At which order in the interaction does each density-matrix bound fail? Singlet isodiazene (H₂NN), (10e, 9o)

The model geometry, chosen for the singlet, is planar C2v, with these bond lengths in Å: N1–N2 1.20; N1–H1, N1–H2 1.05. Angle: H1–N1–H2 111°. H is the Coulomb Hamiltonian of 10 electrons in the 9 active orbitals of a ¹A₁ CASSCF/cc-pVDZ solution, with 3 inner orbitals (2 a₁, 1 b₂) kept full. The orbitals listed are the canonical Hartree–Fock orbitals of this H. This finite model is defined by its integrals in double precision, and its lower bounds say nothing about the continuum.

Orbitals (C2v labels; main atomic weights):
1 (a₁): σ(N1–N2); N1 2s 46%, N2 2s 28%
2 (a₁): σ(N–N, N–H); N1 2p 41%, H 1s 22%, N2 2s 22%
3 (b₂): σ(N–H); N1 2p 58%, H 1s 41%
4 (a₁): on N2; N2 2p 50%, N2 2s 34%
5 (b₁): π(N1–N2); N1 2p 73%, N2 2p 27%
6 (b₁): π*(N1–N2); N2 2p 67%, N1 2p 26%
7 (a₁): σ*(N–H); H 1s 57%, N1 2s 28%
8 (b₂): σ*(N–H); H 1s 52%, N1 2p 34%
9 (a₁): σ*(N1–N2); N2 2p 35%, N1 2p 32%

The determinant Φ with occupations |222220000⟩ lies at −109.9730 hartree. E is H's lowest singlet eigenvalue, in millihartree (mEh) from there, and −E will be called the correlation energy. Now let F be Φ's Fock operator and H(λ) = F + λ(H − F), with integrals again in double precision. E(λ) is its lowest singlet eigenvalue minus ⟨Φ|H(λ)|Φ⟩. How do the lower bounds on E(λ)/λ² depend on λ?

Energy bounds are rounded outwards (lower ones down, upper ones up). The gaps and percentages that follow come from the printed numbers.

⟨H⟩ is linear in the one- and two-electron density matrices (the moments), so its minimum under conditions that every state obeys is a lower bound, here certified in interval arithmetic. The minimizing moments are called the optimum. With annihilators a, occupations n = a†a and their total N, ⟨B†B⟩ ≥ 0 for any linear combination B of monomials aa (D), a†a† (Q) or a†a (G). For aaa (T1) or a†aa (T2), the three-electron terms cancel in ⟨B†B + BB†⟩ ≥ 0. The moments are spin-invariant, and obey the sum rules ⟨X(N − 10)⟩ = ⟨XS_z⟩ = 0 for X = 1 or a†a.

The orbital energies are −1363, −940, −694, −574, −542, 337, 606, 725, 1033 mEh. As λ → 0, E/λ² tends to the MP2 energy. In it, moving electrons i,j → a,b gives −c(x² + y² − xy)/Δ, with the repulsion integrals x = (i,a|j,b) and y = (i,b|j,a), the rise Δ in orbital energies, and c = 1, 2 or 4 orderings of the indices. The largest terms are:
5,5 → 6,6: (5,6|5,6) = 163, so −163²/1758 = −15.1
4,5 → 6,9: (4,6|5,9) = 2 and (4,9|5,6) = 86, so −4×(2² + 86² − 2×86)/2486 = −11.6
2,3 → 7,8: (2,7|3,8) = −97 and (2,8|3,7) = −43, so −4×(97² + 43² − 97×43)/2965 = −9.6
3,5 → 6,8: (3,6|5,8) = −11 and (3,8|5,6) = −72, so −4×(11² + 72² − 11×72)/2298 = −7.9
3,3 → 8,8: (3,8|3,8) = 145, so −145²/2838 = −7.4
1,5 → 6,9: (1,6|5,9) = 28 and (1,9|5,6) = 84, so −4×(28² + 84² − 28×84)/3275 = −6.7
2,5 → 6,9: (2,6|5,9) = 7 and (2,9|5,6) = 65, so −4×(7² + 65² − 7×65)/2852 = −5.4
From unrounded integrals, all terms add up to −109.83 (uncertified).

Bounds on E/λ², from above by the numerically exact full-CI state Ψ, with each gap as a share of that correlation energy. Pauli caps each spin orbital at one electron, and – was not solved.
λ | weight of Φ | upper | D+Pauli | DQ | DG | DQG | DQG+T1 | DQG+T1+T2
1/32 | 0.99996 | −110.10 | −108923 (98831%) | −628 (470%) | −127.60 (16%) | −120.33 (9.3%) | −113.35 (3.0%) | –
1/16 | 0.99984 | −110.39 | −55315 (50009%) | −630 (471%) | −128.10 (16%) | −120.73 (9.4%) | −113.64 (2.9%) | –
1/8 | 0.9993 | −110.9927 | −28624 (25689%) | −636 (473%) | −129.18 (16%) | −121.60 (9.6%) | −114.27 (3.0%) | −110.9950 (0.0021%)
1/4 | 0.9973 | −112.3389 | −15569 (13759%) | −648 (477%) | −131.61 (17%) | −123.58 (10%) | −115.73 (3.0%) | −112.3511 (0.011%)
1/2 | 0.9883 | −115.6996 | −9144 (7803%) | −680 (488%) | −137.8 (19%) | −128.60 (11%) | −119.60 (3.4%) | −115.7711 (0.062%)
1 | 0.941 | −126.279 | −5737 (4443%) | −813 (544%) | −157.2 (24%) | −144.35 (14%) | −132.65 (5.0%) | −126.782 (0.40%)
2 | 0.358 | −196.94 | −3641 (1749%) | −1663 (744%) | −272.7 (38%) | −237.6 (21%) | −221.1 (12%) | −205.50 (4.3%)
−1/2 | 0.9902 | −106.6794 | −14900 (13867%) | −608 (470%) | −121.88 (14%) | −116.06 (8.8%) | −110.42 (3.5%) | −106.7317 (0.049%)
−1 | 0.962 | −105.226 | −8474 (7953%) | −705 (570%) | −120.63 (15%) | −115.69 (9.9%) | −110.70 (5.2%) | −105.559 (0.32%)
seconds at λ = 1 | – | – | 0.09 | 0.1 | 0.2 | 0.2 | 0.5 | 3.9

If a gap in E goes as λᵖ, then doubling λ multiplies the gap in E/λ² by 2ᵖ⁻².
conditions | λ | p
D+Pauli | 1/32 to 1/16 | 2 + log₂(55204.61/108812.9) = 1.0
DQ | 1/32 to 1/16 | 2 + log₂(519.61/517.9) = 2.0
DG | 1/32 to 1/16 | 2 + log₂(17.71/17.50) = 2.0
DQG | 1/32 to 1/16 | 2 + log₂(10.34/10.23) = 2.0
DQG+T1 | 1/32 to 1/16 | 2 + log₂(3.25/3.25) = 2.0
DQG+T1+T2 | 1/8 to 1/4 | 2 + log₂(0.0122/0.0023) = 4.4
To judge by these couplings: D+Pauli fails already at first order; DQ, DG, DQG and DQG+T1 get the second-order (MP2) term wrong; DQG+T1+T2 has an error that falls much faster than λ².

An eigenvalue is the least value of a condition's mean square over B with coefficients of norm 1. These are uncertified, like the moments below (– if above −10⁻⁵).
λ | 1/8 | 1/4 | 1/2 | 1 | 2 | −1/2 | −1
G at the DQ optimum | −0.036 | −0.14 | −0.48 | −1.5 | −2.9 | −0.36 | −1.1
T1 at the DQG optimum | −0.00006 | −0.00027 | −0.0013 | −0.0077 | −0.070 | −0.00060 | −0.0018
T2 at the DQG optimum | −0.00011 | −0.00047 | −0.0022 | −0.012 | −0.091 | −0.0011 | −0.0035

At λ = 1/4, the DQ optimum violates G, for example on orbitals 2 [σ(N–N, N–H)], 3 [σ(N–H)] and 7, 8 [σ*(N–H)]. Take B₁ = a†₈↓a₃↓, B₂ = a†₃↑a₈↑ and B₃ = a†₂↑a₇↑.
rounded mean of | Ψ | DQ
B₁†B₁ = n₃↓(1−n₈↓) = n₃↓ − n₃↓n₈↓ | 0.9994 | 0.9964
B₂†B₂ = (1−n₃↑)n₈↑ = n₈↑ − n₃↑n₈↑ | 0.0005 | 0.0036
B₃†B₃ = (1−n₂↑)n₇↑ = n₇↑ − n₂↑n₇↑ | 0.0003 | 0.0028
B₁†B₂ = a†₃↓a₈↓a†₃↑a₈↑ = a†₃↑a†₃↓a₈↓a₈↑ | −0.0134 | −0.0635
B₁†B₃ = a†₃↓a₈↓a†₂↑a₇↑ = a†₂↑a†₃↓a₈↓a₇↑ | 0.0086 | 0.0593
B₂†B₃ = a†₈↑a₃↑a†₂↑a₇↑ = −a†₂↑a†₈↑a₇↑a₃↑ | −0.0003 | 0.0000
For B = B₁ + 6B₂ − 6B₃, the last column gives ⟨B†B⟩ = 0.9964 + 36×0.0036 + 36×0.0028 − 12×0.0635 − 12×0.0593 − 72×0.0000 = −0.2468, against 0.7858 in Ψ.

At λ = 1/4, the DQG optimum violates T1, for example on orbitals 3 [σ(N–H)] and 7, 8 [σ*(N–H)]. Take B₁ = a₈↑a₇↓a₇↑ and B₂ = a₈↑a₃↓a₃↑ (braces are anticommutators).
rounded mean of | Ψ | DQG
{B₁†, B₁} = n₇↑n₇↓n₈↑ + (1−n₇↑)(1−n₇↓)(1−n₈↑) = 1 − n₇↑ − n₇↓ − n₈↑ + n₇↑n₇↓ + n₇↑n₈↑ + n₇↓n₈↑ | 0.99886 | 0.99907
{B₂†, B₂} = n₃↑n₃↓n₈↑ + (1−n₃↑)(1−n₃↓)(1−n₈↑) | 0.00008 | 0.00005
{B₁†, B₂} = [n₈↑ + (1−n₈↑)]a†₇↑a†₇↓a₃↓a₃↑ = a†₇↑a†₇↓a₃↓a₃↑ | −0.00762 | −0.01118
In the last column the cross term's size exceeds the Cauchy–Schwarz limit √(0.99907×0.00005) = 0.00707. For B = B₁ + 60B₂, ⟨B†B + BB†⟩ = 0.99907 + 3600×0.00005 − 120×0.01118 = −0.16253, against 0.37246 in Ψ.

At λ = 1/4, the DQG optimum violates T2, for example on orbitals 3 [σ(N–H)] and 7, 8 [σ*(N–H)]. Take B₁ = a†₃↓a₈↑a₇↑ and B₂ = a†₇↓a₈↑a₃↑.
rounded mean of | Ψ | DQG
{B₁†, B₁} = (1−n₃↓)n₇↑n₈↑ + n₃↓(1−n₇↑)(1−n₈↑) = n₃↓ − n₃↓n₇↑ − n₃↓n₈↑ + n₇↑n₈↑ | 0.99885 | 0.99908
{B₂†, B₂} = n₃↑(1−n₇↓)n₈↑ + (1−n₃↑)n₇↓(1−n₈↑) | 0.00008 | 0.00006
{B₁†, B₂} = −[n₈↑ + (1−n₈↑)]a†₇↑a†₇↓a₃↓a₃↑ = −a†₇↑a†₇↓a₃↓a₃↑ | 0.00762 | 0.01118
In the last column the cross term's size exceeds the Cauchy–Schwarz limit √(0.99908×0.00006) = 0.00774. For B = B₁ − 62B₂, ⟨B†B + BB†⟩ = 0.99908 + 3844×0.00006 − 124×0.01118 = −0.15660, against 0.36149 in Ψ.

At λ = 2, the DQ optimum violates G, for example on orbitals 5 [π(N1–N2)] and 6 [π*(N1–N2)]. Take B₁ = a†₅↑a₆↓ and B₂ = a†₆↑a₅↓.
rounded mean of | Ψ | DQ
B₁†B₁ = (1−n₅↑)n₆↓ = n₆↓ − n₅↑n₆↓ | 0.304 | −0.335
B₂†B₂ = n₅↓(1−n₆↑) = n₅↓ − n₅↓n₆↑ | 0.589 | −0.335
B₁†B₂ = a†₆↓a₅↑a†₆↑a₅↓ = −a†₆↑a†₆↓a₅↓a₅↑ | 0.352 | 1.081
The last column's −0.335 for B₁ is already impossible, and the cross term makes it worse. For B = B₁ − B₂, ⟨B†B⟩ = −0.335 − 0.335 − 2×1.081 = −2.832, against 0.189 in Ψ.

At λ = −1, the DG optimum violates Q, for example on orbitals 5 [π(N1–N2)] and 6 [π*(N1–N2)]. Take B₁ = a†₆↑a†₆↓ and B₂ = a†₅↑a†₅↓.
rounded mean of | Ψ | DG
B₁†B₁ = (1−n₆↑)(1−n₆↓) = 1 − n₆↑ − n₆↓ + n₆↑n₆↓ | 0.9756 | 0.9759
B₂†B₂ = (1−n₅↑)(1−n₅↓) = 1 − n₅↑ − n₅↓ + n₅↑n₅↓ | 0.0071 | 0.0066
B₁†B₂ = a₆↓a₆↑a†₅↑a†₅↓ = a†₅↑a†₅↓a₆↓a₆↑ | 0.0811 | 0.0878
In the last column the cross term's size exceeds the Cauchy–Schwarz limit √(0.9759×0.0066) = 0.0803. For B = B₁ − 9B₂, ⟨B†B⟩ = 0.9759 + 81×0.0066 − 18×0.0878 = −0.0699, against 0.0909 in Ψ.

The DQ gap is 22 times the DG gap with repulsion (λ = 1), and 39 times it with attraction (λ = −1).